Lower bounds from smaller clusters, for d μ⁺ μ⁻ μ⁻

Four point charges move in continuous three-dimensional space, with H = Σ pᵢ²/2mᵢ + Σᵢ<ⱼ qᵢqⱼ/rᵢⱼ and ħ = 1. Particles 1 to 4 are d, μ⁺, μ⁻, μ⁻, with charges +1, +1, −1, −1 and masses 17.75, 1, 1, 1 in muon masses, so that energies are in muonic hartree. Only Coulomb forces act, and nothing decays. E is the bottom of the spectrum, at zero total momentum, with identical particles symmetric in space. Labels such as 13 name groups of particles. Bound E by splitting H.

Bounds are rounded outwards (lower ones down, upper ones up), with the hydrogen molecules' inverse masses and each ν in the sums over pairs rounded down. Gaps, and percentages of them, come from the printed numbers.

If H is split into pieces, E is at least the sum of their ground energies. An attraction −g/r with kinetic energy νk²/2, where the momentum k is conjugate to the separation, has the ground energy −g²/(2ν). An isolated pair has ν = 1/mᵢ + 1/mⱼ:
attracting pairs | g | ν | energy alone
13, 14 | 1 | 1/17.75 + 1 | −0.4733
23, 24 | 1 | 2 | −0.25

Drop the repulsions (12, 34) and divide each particle's kinetic energy equally among its attractions. Rounded down, the pairs get ν₁₃ = ν₁₄ = 0.5281; ν₂₃ = ν₂₄ = 1, so E ≥ −½[2 × 1/0.5281 + 2 × 1/1] ≥ −2.8936. Better, particle 1 gives 0.5 to 13 and 0.5 to 14; 2 gives 0.5 to 23 and 0.5 to 24; 3 gives 0.74 to 13 and 0.26 to 23; 4 gives 0.74 to 14 and 0.26 to 24. Then ν₁₃ = ν₁₄ = 0.7681; ν₂₃ = ν₂₄ = 0.76, and E ≥ −½[2 × 1/0.7681 + 2 × 1/0.76] ≥ −2.6178.

At zero total momentum p₁ can be eliminated, and any combination Σcₙpₙ with cⱼ − cᵢ = 1 (and c₁ = 0) is conjugate to the separation of i and j. A semidefinite program picks
k₁₃ = 0.279p₂ + p₃ + 0.086p₄, ν₁₃ = 0.865
k₁₄ = 0.279p₂ + 0.086p₃ + p₄, ν₁₄ = 0.865
k₂₃ = −0.621p₂ + 0.379p₃ − 0.102p₄, ν₂₃ = 1.193
k₂₄ = −0.621p₂ − 0.102p₃ + 0.379p₄, ν₂₄ = 1.193
To three decimals, Σνk² is 1.055p₂² + 1.055p₃² + 1.055p₄² + 0.114p₂·p₃ + 0.114p₂·p₄ + 0.113p₃·p₄, and twice the kinetic energy is 1.056p₂² + 1.056p₃² + 1.056p₄² + 0.113p₂·p₃ + 0.113p₂·p₄ + 0.113p₃·p₄. Unrounded, the latter minus the former is positive semidefinite. So E ≥ −½[2 × 1/0.865 + 2 × 1/1.193] ≥ −1.9943.

A triple can also keep part of a repulsion. Each takes a positive part of the kinetic form, which fixes its three ν (rounded here, with their shares of the isolated values; the rest of each is spent in triples that lack that pair). Its energy is at least inf (hφ)/φ for its Hamiltonian h and any φ > 0 (Barta). Here log φ is a polynomial of 255 terms in compactified distances, and Bernstein expansions verify the infimum. With optimized shares:
134: potential −0.62/r₁₃ − 0.62/r₁₄ + 0.67/r₃₄, with ν₁₃ = 0.5621 (53%), ν₁₄ = 0.5621 (53%), ν₃₄ = 0.7352 (37%). Its pair 13 alone would have −0.3419, and the triple is above −0.34601.
234: potential −0.36/r₂₃ − 0.36/r₂₄ + 0.33/r₃₄, with ν₂₃ = 0.6772 (34%), ν₂₄ = 0.6772 (34%), ν₃₄ = 0.0225 (1.1%). Its pair 23 alone would have −0.09569, and the triple is above −0.11825.
123 (and likewise 124): potential −0.38/r₁₃ − 0.64/r₂₃ + 0.5/r₁₂, with ν₁₃ = 0.4713 (45%), ν₂₃ = 1.0217 (51%), ν₁₂ = 0.1547 (15%). Its pair 23 alone would have −0.2005, and the triple is above −0.20189.
So E ≥ −0.34601 − 0.11825 − 2 × 0.20189 ≥ −0.8681.

Alternatively, keep all six forces. At each distance R of its nuclei, a hydrogen molecule's electrons lie above the clamped curve W(R), which includes 1/R and is bounded below separately. Let −ε(s) be the resulting lower bound on the nuclear motion sk²/2 + W, so that ε(0) = 1.1746. Let 3 and 4 play the molecule's electrons, with an inverse mass of at least a = 1, and keep only the relative motion of 1 and 2, whose inverse masses, rounded down, add up to ν = 1.05633. Scaling gives s = ν/a ≥ 1, and E ≥ −ε/a = −1.0118/1 ≥ −1.0118. Better, give a share θ of the whole potential to this molecule, with a = 0.9988, and the rest to a second, of opposite charges, in which 1 and 2 play the electrons, with inverse mass b = 0.05633. What is left lets the nuclei vibrate with s = (1.05633 − 2b)/a ≥ 0.94 and (2 − 2a)/b ≥ 0.042. So E ≥ −1.0118θ²/a − 1.1168(1 − θ)²/b, whose maximum, near θ = 0.951, is at least −0.9638. The value ε = 1.0118 isn't set by the well, but is all that is proved about W beyond R = 170.

From above, 200 correlated Gaussians give E ≤ −0.7577, in ball arithmetic. Relative to that energy:
pieces | E ≥ | gap | seconds
pairs, equal shares | −2.8936 | 282% | –
pairs, tuned shares | −2.6178 | 245% | –
pairs, mixed momenta | −1.9943 | 163% | 0.04
triples | −0.8681 | 15% | 87
one hydrogen molecule | −1.0118 | 34% | –
two hydrogen molecules | −0.9638 | 27% | –
Thus −0.8681 ≤ E ≤ −0.7577, from the row for triples. Triples close 91% of the gap that pairs leave.

The rest is uncertified. The triples' own trial energies add up to −0.8608, so up to about 6.6% of their gap comes from bounding them, and the rest from the splitting. With the repulsions dropped, the best triples would give about −1.93. In the Gaussian state the repulsion is 0.332 (12) and 0.349 (34), or 55% of the pairs' gap of 1.2366. Each triple's mean in that state exceeds its bound. The last column is the loss, relative to |E|, of the best splitting without that triple and its copies.
triple | mean | excess, over all copies | loss without it
134 | −0.31573 | 0.03028 | 28%
234 | −0.08658 | 0.03167 | 14%
123 (×2) | −0.17770 | 0.04838 | 63%

The relaxations' optimal ⟨1/r⟩, beside the Gaussian state's:
pairs | coupling | pairs' optimum | triples' optimum | Gaussians
12 | +1 | dropped | 0.30 | 0.332
13, 14 | −1 | 1.16 | 0.69 | 0.686
23, 24 | −1 | 0.838 | 0.45 | 0.412
34 | +1 | dropped | 0.26 | 0.349